An electron in a layer with a magnetic field and Robin walls: local-energy bounds

In effective atomic units, H = −½ d²/dz² + ½z² acts in the 1D continuum region 0 < z < 2, with ∂ψ/∂z = ½ψ at z = 0 and ∂ψ/∂z = −2ψ at z = 2. A magnetic field B = 1 lies in the plane of the walls, and the momentum along them centres its parabola at z = 0. Bound E, the lowest level, from both sides.

Bounds, including intermediate ones, are rounded outwards (lower ones down, upper ones up). Gaps and shortfalls come from the printed numbers.

Since ½z² ≥ 0, and the lowest level without it is at least 0.3614, E ≥ 0.3614.

Put z = 2x and write ψ = f(x). On 0 < x < 1,
  Hf = [−f″ + 16x² f]/8.
The boundary conditions are f′(0) = f(0) and f′(1) = −4f(1). If f > 0 inside, E lies between the extremes of the local energy e = Hf/f (Barta).

Degree 2 allows:
  f = 2 + 2x − 3x²,
  f′ = 2 − 6x,
  f″ = −6,
  e = (3 + 16x² + 16x³ − 24x⁴)/(8 + 8x − 12x²).
Expand both polynomials in x^j(1 − x)^(4 − j):
j | numerator | denominator | ratio
0 | 3 | 8 | 0.38
1 | 12 | 40 | 0.30
2 | 34 | 60 | 0.57
3 | 60 | 32 | 1.88
4 | 11 | 4 | 2.75
The denominators are positive, so f has no other zero and e is a weighted mean of the ratios. Rows 1 and 4 prove 0.30 ≤ E ≤ 2.75.

Degree 6 does better:
  f = 5 + 5x − 15x² − 8x³ + 29x⁴ − 19x⁵ + 4x⁶,
  f′ = 5 − 30x − 24x² + 116x³ − 95x⁴ + 24x⁵,
  f″ = −30 − 48x + 348x² − 380x³ + 120x⁴,
  e = (15 + 24x − 134x² + 230x³ − 180x⁴ − 64x⁵ + 232x⁶ − 152x⁷ + 32x⁸)/(20 + 20x − 60x² − 32x³ + 116x⁴ − 76x⁵ + 16x⁶).
Expand both polynomials in x^j(1 − x)^(8 − j):
j | numerator | denominator | ratio
0 | 15 | 20 | 0.750
1 | 144 | 180 | 0.800
2 | 454 | 640 | 0.709
3 | 770 | 1148 | 0.671
4 | 850 | 1156 | 0.735
5 | 516 | 688 | 0.750
6 | 174 | 244 | 0.713
7 | 34 | 48 | 0.708
8 | 3 | 4 | 0.750
Rows 3 and 1, rounded outwards, prove 0.670 ≤ E ≤ 0.800. Subdivision sharpens that to 0.716 ≤ E ≤ 0.764, with e least near x = 0.44.

The next level is Δ ≈ 2.21 higher. Polynomials fitted to flatten e about a numerical solution's energy, checked exactly, give:
degree | lower | upper | gap/Δ | seconds
4 | 0.60 | 1.01 | 0.19 | 0.007
6 | 0.723 | 0.748 | 0.011 | 0.01
8 | 0.73491 | 0.73569 | 3.5e-4 | 0.01
10 | 0.735292 | 0.735305 | 5.9e-6 | 0.02
13 | 0.73529848 | 0.73529872 | 1.1e-7 | 0.03

At E ≈ 0.7353 the eigenfunction's series begins 1 + x − 2.94x² − 0.980x³ + 2.78x⁴ + 1.09x⁵, and f/5 begins 1 + x − 3x² − 1.6x³ + 5.8x⁴ − 3.8x⁵. The printed f of degree 6 has ⟨z⟩ ≈ 0.6371, against 0.6416 for the eigenfunction (both uncertified). Its bounds are 0.022 Δ apart, while its mean energy is only 3.6e-5 Δ above E (from unrounded values). The comparison bound falls short of the best upper bound by 0.17 Δ (potential's minimum).

Local-energy bounds on the same level as the outer wall moves:
outer wall's z | lower | upper
1.4 | 0.8056 | 0.8057
1.8 | 0.7436 | 0.7437
2 | 0.7352 | 0.7353
2.6 | 0.7328 | 0.7329